Intermediate Hamiltonians for the hyperbolic screened Coulomb potential in two dimensions

In the continuum in two dimensions, H = −½∇² + V(r) in atomic units, with V(r) = −1/sinh(r). Bound the lowest level E with |m| = 1, by splitting off a solvable Coulomb Hamiltonian H₀ and projecting the rest on N functions. Errors, in brackets, are relative to the binding energy.

Bounds are rounded outwards (lower ones down, upper ones up), and the Sturmians' κ and Z in the safe direction. Errors come from the printed numbers.

Write H = H₀ + W with W > 0. By Cauchy–Schwarz, W ≥ Σ|i⟩(B⁻¹)ᵢⱼ⟨j| for any N functions, where Bᵢⱼ = ⟨i|1/W|j⟩. Bazley takes H₀'s lowest eigenstates, so the levels are bounded below by those of an N×N matrix, but capped at the first level of H₀ that is left out. Ritz's upper bound uses ⟨i|W|j⟩ in place of B⁻¹. Integrals and eigenvalues are enclosed in interval arithmetic, and errors are measured from the middle of a validated node count's interval. The tables give that matrix's lowest eigenvalue, the cap, and the resulting bounds.

For |m| = 1, −0.0191254 < E < −0.0191253. The base potential −1.05/r leaves W = 1.05/r − 1/sinh(r). H₀'s levels begin −0.245, −0.0882 and −0.045, and its first two reduced radial functions are r^(3/2) e^(−7r/10) and (1 − 7r/25)r^(3/2) e^(−21r/50). In the first, ⟨1/W⟩ ≈ 4.41400, whose inverse 0.226552 replaces ⟨W⟩ ≈ 0.230292. For N = 2, with normalized functions, B ≈ [[4.41400, −0.471168], [−0.471168, 8.44758]] and B⁻¹ ≈ [[0.227909, 0.0127117], [0.0127117, 0.119086]].
N | matrix's lowest | cap | lower | Ritz
1 | −0.018448 | −0.0882 | −0.0882 (361%) | −0.0147 (23%)
2 | −0.02025 | −0.045 | −0.0450 (135%) | −0.01875 (2.0%)
3 | −0.02025 | −49/1800 | −0.0273 (43%) | −0.01877 (1.9%)
4 | −0.02025 | −441/24200 | −0.0203 (6.1%) | −0.01877 (1.9%)
6 | −0.02025 | −0.0098 | −0.0203 (6.1%) | −0.01877 (1.9%)
The cap sets the lower bound on E at N = 1, 2 and 3.

The deeper base −1.1/r, tuned for N = 6, has the levels −121/450, −0.0968 and −121/2450. In its lowest state, ⟨1/W⟩ ≈ 3.96706, whose inverse 0.252076 replaces ⟨W⟩ ≈ 0.255671. For N = 2, with normalized functions, B ≈ [[3.96706, −0.473337], [−0.473337, 7.68993]] and B⁻¹ ≈ [[0.253941, 0.0156308], [0.0156308, 0.131002]].
N | matrix's lowest | cap | lower | Ritz
1 | −0.01681 | −0.0968 | −0.0968 (406%) | −0.0132 (31%)
2 | −0.019498 | −121/2450 | −0.0494 (158%) | −0.019031 (0.49%)
3 | −0.019502 | −121/4050 | −0.0299 (56%) | −0.019040 (0.45%)
4 | −0.019502 | −0.02 | −0.02000 (4.6%) | −0.019041 (0.44%)
6 | −0.019502 | −121/11250 | −0.01951 (2.0%) | −0.019042 (0.44%)
The cap sets the lower bound on E at N = 1, 2, 3 and 4.

Bound Coulomb states are not complete, but the Sturmians Sₙ, which are r^(3/2) e^(−κr) times Laguerre polynomials orthonormal in the weight 1/r, are. With a base −Z/r, they make H₀ + ½κ² diagonal, with entries κ(n + 1.5) − Z for n = 0, 1, …. Projecting W on Sₙ/r then proves E ≥ −½κ² if that diagonal plus B⁻¹ is positive, and no omitted entry is negative. Any Z ≥ 1 keeps W positive, and Z is taken about as large as the omitted entries allow. The Ritz column uses its own κ, at which −½κ² is its result. For N = 1, κ = 0.42 and Z = 1.05 give the entries −0.42 and 0, and B⁻¹ ≈ 0.519250 lifts the first to 0.099. For N = 2, κ = 0.31 and Z = 1.05 give the entries −0.585, −0.275 and 0.035. Then B ≈ [[1.501297, 0.6247111], [0.6247111, 1.750508]], and the sum [[0.197256, −0.279167], [−0.279167, 0.395890]] has determinant 0.00016.
N | κ | Z | lower | Sturmian Ritz | time
1 | 0.42 | 1.05 | −0.0882 (361%) | none found | 0.6 s
2 | 0.31 | 1.05 | −0.0481 (151%) | none found | 1.2 s
3 | 0.256 | 1.14 | −0.0328 (72%) | none found | 1 s
4 | 0.229 | 1.25 | −0.0263 (38%) | none found | 1.1 s
6 | 0.2043 | 1.53 | −0.0209 (9.3%) | none found | 1.5 s
From below, these Sturmians don't beat the best result with six bound states.